Slowest relaxation of a stirred mixture of 4 species

N particles react by
2A ⇌ A + B, k = 3 forward, 3 back
2A ⇌ B + D, k = 2 forward, 2 back
2A ⇌ C + D, k = 2 forward, 2 back
A + B ⇌ A + C, k = 2 forward, 2 back
A + B ⇌ 2D, k = 2 forward, 2 back
A + C ⇌ C + D, k = 3 forward, 3 back
A + C ⇌ 2D, k = 3 forward, 3 back
at rates k·nn′/N, or k·n(n − 1)/N for like reactants. Bound the master equation's least nonzero decay rate Δ, over all compositions, as N → ∞.

All bounds are rounded outwards (lower ones down, upper ones up). The percentage width comes from the printed bounds.

Write dp/dt = −Hp/N. Detailed balance holds at A:B:C:D = 1:1:1:1, so H is similar to a sum of positive terms hᵢⱼ, one for each pair of particles. Two particles: H = [[14,−3,0,−2,−2,0], [−6,7,−2,0,0,−4], [0,−2,8,0,−3,−6], [−4,0,0,2,0,0], [−4,0,−3,0,5,0], [0,−2,−3,0,0,10]] on AA,AB,AC,BD,CD,DD; and H = 0 on any other pair. So a pair term has norm at most 17.263.

Upper bounds. The fractions obey a′ = −11a² + ab − 6ac + 4bd + 7cd + 5d², b′ = 5a² − 7ab + 2ac − 2bd + 2d², c′ = 2a² + 2ab − 5ac − 2cd + 3d², d′ = 4a² + 4ab + 9ac − 2bd − 5cd − 10d². Near an equilibrium, linear observables are eigenfunctions up to an error of order 1/√N, so each nonzero eigenvalue x of the linearized dynamics is at least Δ. Among the species present, its matrix is minus the Jacobian. For absent species it is instead minus the rate matrix of one such particle in that background, which counts as lost when a reaction leaves two of them. For example, by composition A:B:C:D,
0:1:0:0 has [[7,0,0,0], [0,0,0,0], [0,0,0,0], [0,0,0,2]], x²(x − 2)(x − 7) = 0, so Δ ≤ 2.
0:0:1:0 has [[8,0,0,−3], [0,0,0,0], [0,0,0,0], [−3,0,0,5]], x²(x² − 13x + 31) = 0, so Δ ≤ (13 − 3√5)/2 ≤ 3.146.
0:1:1:0 has [[11,0,0,−3], [0,0,0,0], [0,0,0,0], [−3,0,0,7]]/2, x²(x² − 9x + 17) = 0, so Δ ≤ (9 − √13)/2 ≤ 2.698.
1:1:1:1 has [[27,−5,−1,−21], [−5,9,−2,−2], [−1,−2,7,−4], [−21,−2,−4,27]]/4, x(16x³ − 280x² + 1165x − 1389) = 0, so Δ ≤ 2.271.

Lower bounds. H² sums products of pair terms that coincide (≥ 0), share one particle (T) or are disjoint (R ≥ 0). If T + tR ≥ κH for n particles and some fixed t, averaging over the n-subsets of N particles gives T + tR(n − 3)/(N − 3) ≥ κH(N − 2)/(n − 2). For large N the left side is at most H², so Δ ≥ κ/(n − 2).

Lower bounds on Δ as n grows. Knabe's version uses only the n-particle gap ε and the pair term's norm, and the other columns are κ/(n − 2):
n | largest matrix | gap ε of H ≥ | Knabe (ε − 17.263)/(n − 2) | t = 0 | t = 1 | t = 100 | seconds
3 | 16 | 3.108 | none | fails (≈ −6.9) | fails (≈ −6.9) | fails (≈ −6.9) | 0.02
4 | 30 | 5.044 | none | fails (≈ −3.9) | fails (≈ −3.1) | fails (≈ −0.17) | 0.02
5 | 50 | 6.862 | none | fails (≈ −2.7) | fails (≈ −1.8) | 0.788 | 0.03
7 | 112 | 10.48 | none | fails (≈ −1.6) | fails (≈ −0.59) | 1.70 | 0.05
10 | 275 | 15.85 | none | fails (≈ −0.89) | 0.248 | 1.986 | 0.3

So 1.986 ≤ Δ ≤ 2, a width of 0.70% of the upper bound. A worst state (uncertified) at n = 10, t = 100 has mean composition <1:90:<1:10%, against 0:100:0:0% for the best equilibrium above.